12 repelling beads joined by 18 springs

Classical beads a to l move in a plane. Each of the springs ab, ac, af, ai, bc, bd, de, dj, dk, ef, eg, eh, fg, hi, hl, ij, il, jk has the energy r²/2, and each of the 66 pairs of beads adds −ln r, r being their distance. Springs can cross. Enclose the lowest energy E₀.

Bounds are rounded outwards (lower ones down, upper ones up), the best c down, and energies in other dimensions up. Unless stated otherwise, gaps come from the printed bounds.

For any w > 0, −ln r ≥ m(w) − wr²/2 with m = (1 + ln w)/2, and equality at w = 1/r². Giving each pair a weight w leaves Σ m(w) plus a quadratic form in the positions, with the matrix Ω = L − L(w), where L is the springs' graph Laplacian and L(w) that of the weights. So Ω ⪰ 0 proves E₀ ≥ Σ m(w).

Equal weights. The degrees are 4, 3, 2, 4, 4, 3, 2, 3, 4, 3, 2, 2, and det(λ − L) = λ(λ − 1)(λ − 3)²(λ − 4)(λ − 5)(λ³ − 10λ² + 27λ − 16)². Its lowest nonzero root, 0.82259, must cover the eigenvalue 12w of L(w), so w = 0.06854 (rounded down) and E₀ ≥ −55.46.

Paths. There are 18, 28, 20 pairs at graph distances D = 1, 2, 3. Try w = c/D². By Cauchy–Schwarz a pair's r² is at most D times the sum of r² along a shortest path, so it loads each spring there by c/D, shared equally among such paths. The loads, divided by c, are
ai de: 1 + 6/2 + 6/3 = 6
af bd eh ij: 1 + 5/2 + (7/2)/3 = 4.6667
ab dj ef hi: 1 + 3/2 + (5/2)/3 = 3.3333
ac dk eg il: 1 + 2/2 + 4/3 = 3.3333
bc fg hl jk: 1 + 1/2 + 2/3 = 2.1667
Loads up to 1 keep Ω ⪰ 0, so c ≈ 0.1667. The unrounded c gives m ≈ −0.3959, −1.0890, −1.4945 and E₀ ≥ −67.51. Testing Ω directly allows c = 0.3012, for −47.98.

Free weights. E is convex in the Gram matrix of the beads, so its minimum in 11 dimensions is easy to find, and its unrounded distances give the best w, here rounded down.
pairs | D | r | w | m | r in 2D
ab dj ef hi | 1 | 1.482 | 0.455 | 0.1063 | 1.48
ac dk eg il | 1 | 1.818 | 0.302 | −0.0987 | 1.90
af bd eh ij | 1 | 2.268 | 0.194 | −0.3199 | 2.04
ai de | 1 | 2.830 | 0.124 | −0.5437 | 3.14
bc fg hl jk | 1 | 1.361 | 0.54 | 0.1919 | 1.26
ad ae di ei | 2 | 2.594 | 0.148 | −0.4553 | 2.22
ag cd el ik | 2 | 3.596 | 0.0773 | −0.7800 | 3.27
ah bi df ej | 2 | 3.582 | 0.0779 | −0.7762 | 3.87
aj be dh fi | 2 | 3.579 | 0.078 | −0.7755 | 3.60
al ci dg ek | 2 | 4.406 | 0.0515 | −0.9831 | 4.88
bf bj fh hj | 2 | 3.393 | 0.0868 | −0.7221 | 3.49
bk cf gh jl | 2 | 3.697 | 0.0731 | −0.8080 | 3.50
ak ce dl gi | 3 | 4.312 | 0.0537 | −0.9622 | 4.09
bg cj fl hk | 3 | 4.644 | 0.0463 | −1.0363 | 4.74
bh fj | 3 | 4.632 | 0.0466 | −1.0331 | 4.94
bl ch fk gj | 3 | 5.353 | 0.0348 | −1.1791 | 5.75
cg ck gl kl | 3 | 5.031 | 0.0395 | −1.1157 | 4.75
cl gk | 3 | 6.033 | 0.0274 | −1.2986 | 6.71
Ω has the diagonal 2.291, 1.281, 0.715, 2.291, 2.291, 1.281, 0.715, 1.281, 2.291, 1.281, 0.715, 0.715, and exact elimination finds only the positive pivots 2.29, 1.15, 0.162, 1.22, 1.89, 0.466, 0.06, 0.04, 0.07, 0.292, 0.001. So E₀ ≥ −44.61. Weights of 14 digits (0.01 s) give −44.56, and with the best of 150 descents in 2D,
−44.56 ≤ E₀ ≤ −44.13.

Relative to the spring energy, which the virial theorem fixes at 33, the gap is 34% with equal weights, 71% with paths, 12% with the best c and 1.3% with free weights. The relaxed optimum spans 3 dimensions (numerically), with Σx² = 32.9, 32.9, 10.6 along its principal axes. The trial has Σx² = 39.7, 39.7. Of the gap, from unrounded values, 10.0% is the quadratic form Ω, and the tangents lose 90.0%, led by the rows of ad (20.4%), al (10.7%) and af (10.0%). The best energies found in 1D (−25.51) and in 3D (−44.55) obey the same bound.